Closed-form bounds for a benzenoid C₃₄H₂₀ hydrocarbon of eight rings in the Hubbard model

The molecule is C₃₄H₂₀, with the SMILES c1ccc2c(c1)ccc1c2ccc2c1ccc1c3ccc4c5ccccc5ccc4c3ccc21. Its 34 carbons, numbered in that order, have one π orbital each, and the 41 bonds are 1–2–3–4–5–6, 7–8–…–34, 1–6, 4–10, 5–7, 9–14, 13–34, 17–34, 18–31, 21–30 and 22–27. The Hamiltonian is H = −t Σ hᵢⱼ + U Σ nᵢ↑nᵢ↓, where hᵢⱼ = Σσ (c†ᵢσ cⱼσ + h.c.) hops along a bond. Here t = 1 and U = 3, so energies are in units of t.

We bracket E₀, the lowest energy of this finite lattice model with 34 π electrons, from the bond graph and its spectrum. Working figures are rounded, while bounds come from interval arithmetic.

Bounds are rounded outwards (lower ones down, upper ones up), and working figures to the nearest. Gaps and percentages come from the printed bounds.

The graph is bipartite, with the 17 atoms 1, 3, 5, 8, 10, 12, 14, 16, 18, 20, 22, 24, 26, 28, 30, 32 and 34 on one sublattice and 17 on the other, so by Lieb's theorem the ground state has spin 0. Its adjacency matrix A has no zero eigenvalues, and the eigenvalues are ±x, where y = x² solves y¹⁷ − 41y¹⁶ + 758y¹⁵ − … − 3025 = 0. So x = 2.5807, 2.4706, 2.2935, 2.0594, 1.7845, 1.5954, 1.5202, 1.4987, 1.3832, 1.2747, 1.1418, 1.0636, 0.8757, 0.8317, 0.6768, 0.6010 and 0.4438. Dropping the repulsion gives E₀ ≥ −2Σx ≥ −48.191.

Langer and Mattis's bound splits H − 25.5 by spin, into two copies of Tσ + 0.75Σsᵢ(nᵢσ − ½), where Tσ is one spin's hopping and sᵢ = 2nᵢ,−σ − 1 = ±1 is conserved. With s the diagonal matrix of those signs, each is at least −½tr√(A² + 0.5625 − 0.75(As + sA)). Changing sign on one sublattice reverses only the last term, so by concavity it can be dropped:
E₀ ≥ 25.5 − tr√(A² + 0.5625) ≈ 25.5 − 2(2.6875 + 2.5819 + 2.4130 + 2.1917 + 1.9357 + 1.7629 + 1.6951 + 1.6759 + 1.5734 + 1.4790 + 1.3661 + 1.3014 + 1.1530 + 1.1199 + 1.0102 + 0.9611 + 0.8715) = −30.0586, and the certified bound is E₀ ≥ −30.059.

Counting closed walks avoids the eigenvalues. From tr A² = 82, Jensen's inequality gives E₀ ≥ 25.5 − 34√(41/17 + 0.5625) ≥ −33.137. The graph has 41 bonds, 62 two-bond paths, 96 three-bond paths, 14 three-armed stars and eight 6-cycles, so tr A⁴ = 2×41 + 4×62 = 330 and tr A⁶ = 2×41 + 12×62 + 6×96 + 12×14 + 12×8 = 1666. The Gauss rule with these moments of y = x² has nodes at the roots of 281y² − 1849y + 1732, 1.1312 and 5.4489, with weights 23.9160 and 10.0840. It can only overestimate √(y + 0.5625), whose fourth derivative is negative, so E₀ ≥ −30.349, which recovers 91% of the 3.078 that Jensen lost.

For upper bounds, let the two spins fill the negative levels of −A with opposite staggered potentials ±Δ. At Δ = 0.8, with ω = √(x² + Δ²), each eigenvalue ±x contributes −x²/ω to the hopping energy and Δ/ω to the total staggered moment.

x | eigenvalues | ω | x²/ω | Δ/ω
2.5807 | 2 | 2.7019 | 2.4649 | 0.2961
2.4706 | 2 | 2.5969 | 2.3504 | 0.3081
2.2935 | 2 | 2.4290 | 2.1656 | 0.3294
2.0594 | 2 | 2.2093 | 1.9197 | 0.3621
1.7845 | 2 | 1.9556 | 1.6284 | 0.4091
1.5954 | 2 | 1.7847 | 1.4262 | 0.4483
1.5202 | 2 | 1.7178 | 1.3453 | 0.4657
1.4987 | 2 | 1.6989 | 1.3221 | 0.4709
1.3832 | 2 | 1.5979 | 1.1973 | 0.5007
1.2747 | 2 | 1.5049 | 1.0797 | 0.5316
1.1418 | 2 | 1.3942 | 0.9351 | 0.5738
1.0636 | 2 | 1.3309 | 0.8500 | 0.6011
0.8757 | 2 | 1.1861 | 0.6465 | 0.6745
0.8317 | 2 | 1.1540 | 0.5994 | 0.6932
0.6768 | 2 | 1.0479 | 0.4371 | 0.7634
0.6010 | 2 | 1.0006 | 0.3610 | 0.7995
0.4438 | 2 | 0.9149 | 0.2153 | 0.8744

The hopping energy is −41.8880, and the moment per atom is m = 0.53541. Each atom's double occupancy is (1 − mᵢ²)/4, and uneven moments only lower the total, so this spin-density wave's repulsion is at most 25.5(1 − m²) ≈ 18.1901, and E₀ ≤ −23.697. A self-consistent unrestricted determinant reaches −23.748, with |n↑ − n↓| = 0.60 (7, 28), 0.59 (6, 8, 11, 12, 15, 16, 19, 20, 26, 29, 32, 33), 0.58 (3, 23), 0.57 (2, 24), 0.56 (1, 25), 0.48 (9, 10, 21, 30), 0.47 (4, 13, 14, 17, 18, 22, 31, 34) and 0.46 (5, 27) on the atoms in brackets.

The free determinant Φ can also be mixed with Σ(nᵢ↑ − ½)(nᵢ↓ − ½)Φ. Φ's bond orders pᵢⱼ = (sign A)ᵢⱼ are 0.619 (1–2), 0.711 (1–6), 0.705 (2–3), 0.585 (3–4), 0.537 (4–5), 0.472 (4–10), 0.570 (5–6), 0.518 (5–7), 0.757 (7–8), 0.534 (8–9), 0.565 (9–10), 0.488 (9–14), 0.551 (10–11), 0.736 (11–12), 0.550 (12–13), 0.556 (13–14), 0.483 (13–34), 0.545 (14–15), 0.740 (15–16), 0.546 (16–17) and 0.560 (17–34) up to symmetry. Before rounding, they have Σp⁴ = 5.720 over all pairs and Σp³ = 8.896 over bonds. By Wick's theorem the new state has norm² v = (34 + 2×5.720)/16 = 2.840, and lies (48.191 + 2×8.896)/(4v) = 5.808 above Φ. This two-state mixture has about −22.691 + 2.904 − √(2.904² + 9v), and gives E₀ ≤ −25.617.

A product of singlets puts the six-electron ground state on the hexagons {1, 2, 3, 4, 5, 6}, {9, 10, 11, 12, 13, 14}, {17, 18, 31, 32, 33, 34} and {21, 22, 27, 28, 29, 30} (at most −4.4333 each) and the two-electron one on 7–8, 15–16, 19–20, 23–24 and 25–26 (1.5 − √6.25 = −1.0000 each). The other 12 bonds average to zero, so E₀ ≤ −22.733.

With the two-state mixture, −30.059 ≤ E₀ ≤ −25.617, a gap of 17% of that state's binding energy from separate atoms. Redoing the closed-form constructions at other U, with Δ retuned (to 0, the free determinant, for U ≤ 2), gives:

U | E₀ ≥ | ≤ spin-density wave | ≤ two-state mixture | ≤ product of singlets | gap to the best of these
0.5 | −44.179 | −43.940 | −44.060 | −37.928 | 0.27%
1 | −40.623 | −39.690 | −40.144 | −34.212 | 1.2%
2 | −34.708 | −31.190 | −32.735 | −27.817 | 6.0%
4 | −26.355 | −18.782 | −18.626 | −18.816 | 40%
8 | −17.154 | −10.004 | 8.923 | −10.553 | 63%
16 | −9.690 | −5.092 | 63.594 | −5.472 | 77%